Certified bond orders and spin correlations of a C₁₀H₁₀ hydrocarbon with one heptagon in the Pariser–Parr–Pople model

The molecule is C₁₀H₁₀, with the SMILES C=C1C=CC=CC(=C)C1=C. Its 10 carbons, numbered in that order, have one π orbital each, and the 10 bonds are 1–2–…–8, 9–10, 2–9 and 7–9. The Hamiltonian is H = −Σ tᵢⱼhᵢⱼ + U Σ nᵢ↑nᵢ↓ + Σ Vᵢⱼ(nᵢ − 1)(nⱼ − 1), where hᵢⱼ = Σσ (c†ᵢσ cⱼσ + h.c.) hops along a bond. The hopping tᵢⱼ is 2.2 eV on 2–3, 2–9, 4–5, 6–7 and 7–9, and 2.6 eV on the other bonds, with U = 8 eV. The geometry is idealized as flat, with bonds of 1.4 Å, regular rings and radial bonds from the rings. The last sum has each pair of atoms once. At r Å apart, Vᵢⱼ is the screened form U/(2√(1 + 0.6117r²)) rounded to 0.01 eV, which at the shortest distances gives 2.70 eV at 1.40 Å, 1.90 eV at 2.37 Å and 1.81 eV at 2.52 Å.

Consider the lowest state of this finite lattice model with 10 π electrons and total spin S = Sᶻ = 0, or the equal mixture if there are several. We bound its expectation values of 12 local operators X, such as h₉,₁₀, n₁↑n₁↓ and S₉·S₁₀. A bond's order is ⟨hᵢⱼ⟩/2.

Bounds are rounded outwards (lower ones down, upper ones up, after a tiny safety margin that can shift even round values). Ratios and percentages come from the printed numbers.

The Hückel levels are −5.276, −3.709, −3.598, −1.525, −1.096, 0.984, 2.136, 2.487, 4.518 and 5.079 eV, so 10 free electrons close a shell below a gap of 2.080 eV. Atom by atom, the frontier orbitals are (0.43, 0.18, −0.42, −0.33, 0.33, 0.42, −0.18, −0.43, 0, 0) at −1.096 eV and (0.46, −0.17, −0.34, 0.27, 0.27, −0.34, −0.17, 0.46, −0.13, 0.34) at 0.984 eV. A Lanczos vector of spin 0 over 63,504 determinants shows that the lowest singlet has ⟨H⟩ ≤ −19.4193 eV, against −16.9965 eV for the best determinant found, a correlation energy of 2.4228 eV. So that singlet's ⟨X⟩ lies between the least and greatest values over all moments that obey its ceiling on ⟨H⟩, make ⟨A†B⟩ a positive semidefinite matrix, and have ⟨A†Z⟩ = 0 for Z = Σnᵢ − 10 and the total Sᶻ and S⁺. They are also invariant under spin rotations and the symmetry (1↔8, 2↔7, 3↔6, 4↔5). A and B run over 1, cᵢσ, nᵢ, nᵢ↑nᵢ↓, cᵢ↑cᵢ↓ and the spins Sᵢ and the families below, together with adjoints, spin-rotated images and i ↔ j.

level | added | moments | ⟨H⟩ ≥ | room under the ceiling | room/correlation energy | seconds for all X
1 | nᵢ↓cᵢ↑ on the 10 atoms | 254 | −21.3199 | 1.9006 | 78% | 2.7
2 | c†ᵢσ cⱼσ′ and cᵢσ cⱼσ′ on the 10 bonds | 544 | −20.5413 | 1.1220 | 46% | 7.7
3 | Sᶻᵢcⱼ↑ + S⁻ᵢcⱼ↓ on the 10 bonds; nᵢcⱼ↑ on the 10 bonds; c†ⱼ↓cᵢ↑cᵢ↓ on the 10 bonds | 1624 | −19.7120 | 0.2927 | 12% | 74
4 | stationarity conditions, ⟨[H, A†B]⟩ = 0, true of any eigenstate, for A and B of the form cᵢ↑ or nᵢ↓cᵢ↑ | 1707 | −19.7120 | 0.2927 | 12% | 90

Each end of each interval on ⟨X⟩ has its own verified certificate.

X | free electrons | level 1 | level 2 | level 3 | level 4 | symmetry-averaged trial state
h₁₂ | 1.697 | [0.60, 1.92] | [0.82, 1.85] | [1.213, 1.745] | [1.213, 1.745] | 1.586
h₂₃ | 0.789 | [0.01, 1.55] | [0.25, 1.39] | [0.431, 1.070] | [0.431, 1.070] | 0.666
h₂₉ | 0.678 | [−0.05, 1.28] | [0.18, 1.18] | [0.371, 0.928] | [0.371, 0.928] | 0.606
h₃₄ | 1.663 | [0.49, 1.95] | [0.82, 1.88] | [1.168, 1.754] | [1.168, 1.754] | 1.575
h₄₅ | 0.882 | [−0.31, 1.84] | [0.07, 1.65] | [0.366, 1.261] | [0.366, 1.261] | 0.725
h₉,₁₀ | 1.747 | [0.25, 2.00] | [0.59, 1.95] | [1.145, 1.837] | [1.145, 1.837] | 1.609
h₉,₁₀ − h₂₉ | 1.069 | [−0.82, 1.97] | [−0.46, 1.69] | [0.291, 1.413] | [0.291, 1.413] | 1.003
n₁↑n₁↓ | 0.256 | [−0.01, 0.43] | [0.00, 0.33] | [0.052, 0.234] | [0.073, 0.199] | 0.139
n₂↑n₂↓ | 0.248 | [0.00, 0.46] | [0.03, 0.36] | [0.093, 0.264] | [0.120, 0.224] | 0.170
S₁·S₃ | −0.00003 | [−0.69, 0.69] | [−0.25, 0.40] | [−0.155, 0.269] | [−0.155, 0.269] | 0.047
S₂·S₉ | −0.043 | [−0.65, 0.65] | [−0.39, 0.13] | [−0.193, 0.028] | [−0.193, 0.028] | −0.063
S₉·S₁₀ | −0.286 | [−0.72, 0.72] | [−0.65, −0.05] | [−0.555, −0.269] | [−0.555, −0.269] | −0.438

Level 3 proves that bond 9–10 has a higher order than 2–9 and that the interaction lowers ⟨n₁↑n₁↓⟩. Level 4 proves that the interaction lowers ⟨n₂↑n₂↓⟩. No level proves that the interaction lowers ⟨S₉·S₁₀⟩ or that the spins on atoms 1 and 3 are ferromagnetically correlated, as in the trial state. Subtracting level 4's intervals of h₉,₁₀ and h₂₉ would give [0.217, 1.466], 1.11 times as wide as bounding the difference itself. Stationarity narrows the intervals by 0% for S₁·S₃ up to 39% for n₂↑n₂↓.

A worse trial state raises the ceiling. At level 3 the interval for h₂₉ then grows like this:

ceiling raised by | room | interval | width/√room
0 | 0.2927 | [0.371, 0.928] | 1.0
0.3 | 0.5927 | [0.246, 1.030] | 1.0
0.9 | 1.1927 | [0.069, 1.161] | 1.0
4 | 4.2927 | [−0.474, 1.400] | 0.90

From the first row to the third, the width goes as the room to the power 0.48, near the ½ expected if the least energy at fixed ⟨X⟩ is quadratic in ⟨X⟩.